Spectral gap of a quantum graph with ten vertices and 18 wires

The wires are AD, BD, BG, CF, CG, DE, EG, GH, GI, HI of length 1; AB, AC, BI, CJ, DJ, EF, FI, HJ of length 2. The Hamiltonian is −d²/dx², with ψ continuous and outgoing slopes that add up to zero at each vertex, so λ₁ = 0. Bound the gap λ₂. How far does it rise when two vertices are merged?

Bounds are rounded outwards (lower ones down, upper ones up). Percentages and ratios come from the printed bounds.

No single cut disconnects the graph, so rearrangement compares it with a ring of the same length 26: λ₂ ≥ π²/169 ≥ 0.0584.

From above, take ψ linear on each wire, with A = 11, B = 6, C = −2, D = 7, E = 1, F = −5, G = −2, H = −7, I = −5, J = −5.

wire | ℓ | ∫ψ′² | ∫ψ | ∫ψ²
AB | 2 | 25/2 | 17 | 446/3
AC | 2 | 169/2 | 9 | 206/3
AD | 1 | 16 | 9 | 247/3
BD | 1 | 1 | 13/2 | 127/3
BG | 1 | 64 | 2 | 28/3
BI | 2 | 121/2 | 1 | 62/3
CF | 1 | 9 | −7/2 | 13
CG | 1 | 0 | −2 | 4
CJ | 2 | 9/2 | −7 | 26
DE | 1 | 36 | 4 | 19
DJ | 2 | 72 | 2 | 26
EF | 2 | 18 | −4 | 14
EG | 1 | 9 | −1/2 | 1
FI | 2 | 0 | −10 | 50
GH | 1 | 25 | −9/2 | 67/3
GI | 1 | 9 | −7/2 | 13
HI | 1 | 4 | −6 | 109/3
HJ | 2 | 2 | −12 | 218/3
all | 26 | 427 | −5/2 | 2008/3

With its mean removed, λ₂ ≤ 427/(2008/3 − (−5/2)²/26) = 133224/208757 ≤ 0.6382.

On all such functions, ∫ψ′² − 0.63∫ψ² has the diagonal (0.95, 1.74, 1.74, 2.45, 1.66, 0.95, 3.95, 1.66, 1.74, 0.24) and the off-diagonals −1.105 for ℓ = 1 and −0.71 for ℓ = 2. Of its pivots 0.950, 1.21, 0.977, −4.78, 1.92, 0.410, 4.56, 1.39, 0.149, 0.077, one is negative, so these functions' gap exceeds 0.63. The rest of a general ψ vanishes at the vertices, adds its energy without a cross term, and costs at least π²/4. By Cauchy–Schwarz, 1/λ₂ ≤ 1/0.63 + 4/π², so λ₂ ≥ 0.5018. Dividing the wires into equal elements, the same two arguments give:

length | nodes | lower | upper | width/upper | time
1 | 18 | 0.546 | 0.579 | 5.7% | 1 ms
1/2 | 44 | 0.5516 | 0.5595 | 1.4% | 2 ms
1/4 | 96 | 0.5526 | 0.5547 | 0.38% | 7 ms
1/8 | 200 | 0.55293 | 0.55342 | 0.089% | 20 ms

On a wire of length ℓ, a solution of energy k² is fixed by its end values, which allows an exact count. The number of levels below k² is Σ⌊kℓ/π⌋ plus the number of negative Gaussian pivots of the vertex matrix with diagonal Σ cot kℓ and off-diagonals −1/sin kℓ.

Here every kℓ is below π, so only the pivots count.

k | pivots, A to J | count
0.74365 | 1.25, 1.54, 1.12, −8.87, 2.50, 0.522, 6.18, 1.90, 0.181, 2.5×10⁻⁵ | 1
0.74366 | 1.25, 1.54, 1.12, −8.88, 2.50, 0.522, 6.18, 1.90, 0.181, −0.00011 | 2

The count alone gives 0.553015 ≤ λ₂ ≤ 0.553031, and its lower bound is 9.5 times the first one.

Merging is one constraint, so the new gap lies between λ₂ and λ₃. The same count gives λ₃ ≤ 0.5632, and is repeated for eight of the 45 pairs, starting where the trial ψ differs most.

merged | trial ψ at its vertices | new λ₂ ≥ | new λ₂ ≤ | change of midpoint
A with H | 11, −7 | 0.55960 | 0.55961 | +1.2%
A with G | 11, −2 | 0.55696 | 0.55697 | +0.71%
B with I | 6, −5 | 0.55698 | 0.55699 | +0.72%
B with G | 6, −2 | 0.55885 | 0.55886 | +1.1%
A with B | 11, 6 | 0.55453 | 0.55454 | +0.27%
C with F | −2, −5 | 0.55317 | 0.55318 | +0.03%
G with J | −2, −5 | 0.55822 | 0.55823 | +0.94%
F with I | −5, −5 | 0.55331 | 0.55332 | +0.05%

Among these, the largest rise is 1.2%, for A with H.